Weighted clusters for the spin-1 Heisenberg model with single-ion anisotropy on the diamond lattice, Δ = 1, D = −0.5

Spins 1 sit on the infinite diamond lattice. Its 3D cell has two sites (A1, A2), and A2(1,0,0) is A2 shifted by (1,0,0) cells. Each cell's four bonds are equivalent, with J = 1: A1–A2, A1–A2(1,0,0), A1–A2(0,1,0), A1–A2(0,0,−1).
H = Σ J (SˣᵢSˣⱼ + SʸᵢSʸⱼ + Δ SᶻᵢSᶻⱼ) + D Σ (Sᶻᵢ)² counts each bond once, with Δ = 1, D = −0.5 and ħ = 1. Bound the ground-state energy per site, e.

Bounds are rounded outwards (lower ones down, upper ones up). Gaps and percentages come from the printed numbers.

Let t be the mean of ⟨SˣSˣ + SʸSʸ⟩ over the bonds, z that of ⟨SᶻSᶻ⟩ over the bonds and q that of ⟨(Sᶻ)²⟩ over the sites. Then e = 2t + 2z − 0.5 q. One bond splits by its total Sᶻ, with levels −2, 1, −1, −1, 1, 1. (Sᶻ)² is 0 or 1. Term by term, e ≥ −2 × 2 − 0.5 = −4.5000.

Any state bounds e from above. These repeat a unit along the given cell vectors, perhaps with commuting or disjoint gates on top, so that interval arithmetic can evaluate them on the infinite lattice.
optimized unit | repeated by | e ≤
two unentangled spins | (1,0,0) (0,1,0) (0,0,1) | −2.5 + 10⁻⁶
one 10-site cluster | (1,0,0) (1,−1,1) (0,2,3) | −2.6396
one 10-site cluster joined by two 3-site and two 2-site gates | (1,0,2) (1,−1,−1) (0,2,1) | −2.7180

For Anderson's cluster bound, spread one cell's total couplings, 4 for t, 4 for z and −1 for q, over the matching terms in a cluster, to make an operator W. Averaged over its symmetry copies, ⟨W⟩ = 2e in the ground state, so e ≥ λ/2 for its lowest eigenvalue λ. The weights can be tuned, and other terms added with weights that cancel over equivalent places, since neither changes that average. These are five of 9 clusters tried with tuned weights, each the best trade-off of bound and simplicity in its size range, except IV, picked as a weaker contrast:
I, A1 with its four neighbours: A1, A2, A2(1,0,0), A2(0,1,0), A2(0,0,−1)
II, a hexagon: A1, A2, A1(−1,0,0), A2(−1,1,0), A1(−1,1,0), A2(0,1,0)
III, A1 with three of its four neighbours and three further sites: A1, A2(1,0,0), A2(0,1,0), A2(0,0,−1), A1(1,0,0), A1(0,1,0), A1(0,0,−1)
IV, a hexagon with one of its twelve neighbours: A1, A2, A1(−1,0,0), A2(−1,1,0), A1(−1,1,0), A2(0,1,0), A1(0,0,1)
V, a bond with its six neighbours: A1, A2, A1(−1,0,0), A1(0,−1,0), A1(0,0,1), A2(1,0,0), A2(0,1,0), A2(0,0,−1)

The table has certified lower bounds on e, with the number of free weights in brackets. The gap is from a row's best bound to the best trial state's energy, relative to 2.3847, that state's depth below the infinite-temperature energy −1/3.
cluster | sites | bonds | equal weights | tuned weights | added pair terms | added three-site terms | gap | seconds
I | 5 | 4 | −2.9594 | −2.8781 (1) | none free | none free | 6.7% | 0.5
II | 6 | 6 | −3.2234 | none free | none free | none free | 21% | 0.2
III | 7 | 6 | −3.2120 | −3.0139 (4) | −2.9600 (11) | −2.9593 (37) | 10% | 2
IV | 7 | 7 | −3.1068 | −3.0200 (10) | −2.9230 (31) | −2.9205 (126) | 8.5% | 9
V | 8 | 7 | −2.9466 | −2.8688 (3) | −2.8663 (7) | not run | 6.2% | 2
On V, tuned weights close 34% of the gap from −2.9466 and added pair terms 1.1%. The 5 sites of I beat the 6 of II by 0.3453.

Number the sites of I from 1 to 5. Each row's terms share its weight evenly.
for | terms | equal weight | mean in a ground state of that W | tuned weight
t | 1–2, 1–3, 1–4, 1–5 | 4 | −0.453 | 4
z | 1–2, 1–3, 1–4, 1–5 | 4 | −0.796 | 4
q | 1 | −0.2 | 0.830 | −1.84
q | 2, 3, 4, 5 | −0.8 | 0.948 | 0.84
Equal weights let q be 0.830 on site 1 but 0.948 on the equivalent site 2. Tuning gives these two terms the weights −1.8 and 0.21, and both means become 0.822 in a mixture of the tuned W's lowest states. For total Sᶻ = 0, 1, 2, 3, 4, W's lowest levels are −5.7563, −5.7553, −5.7550, −5.7560, −0.7406, and no other sector goes below the least of them. With these rounded weights, interval Cholesky factorization proves W ≥ −5.7564, so e ≥ −2.8782. The table's −2.8781 comes from a separate certificate, with the weights tuned to seven decimals.

The best lower bound is the table's entry for V with added pair terms, whose certificate isn't printed. So −2.8663 ≤ e ≤ −2.7180, which is 0.2180 to 0.3663 below the unentangled state's −2.5. Diagonalizing 10 sites with periods (1,0,2) (1,−1,−1) (0,2,1) gives an uncertified −2.8304.
uncertified mean | optimum of cluster V | best trial state | difference × coefficient in e
t | −0.6008 | −0.2232 | 0.7552
z | −0.6333 | −0.8997 | −0.5328
q | 0.7964 | 0.9446 | −0.0741
The last column adds up to 0.1483, which is cluster V's gap.

Retuning cluster I, without added terms, at other values of D gives these bounds, beside its uncertified means:
D | e ≥ | t | z | q
−1.1 | −3.3971 | −0.40 | −0.81 | 0.90
−0.9 | −3.2194 | −0.44 | −0.78 | 0.88
−0.7 | −3.0459 | −0.49 | −0.73 | 0.85
−0.3 | −2.7180 | −0.64 | −0.60 | 0.78
−0.1 | −2.5690 | −0.76 | −0.49 | 0.71
0.3 | −2.3265 | −1.11 | −0.12 | 0.49
Used as a trial state at another D, the original ground state has energy e + (q)(D + 0.5), which can't be below that row's bound. Since e ≤ −2.7180, D = 0.3 gives q ≥ (−2.3265 + 2.7180)/0.8 ≥ 0.489.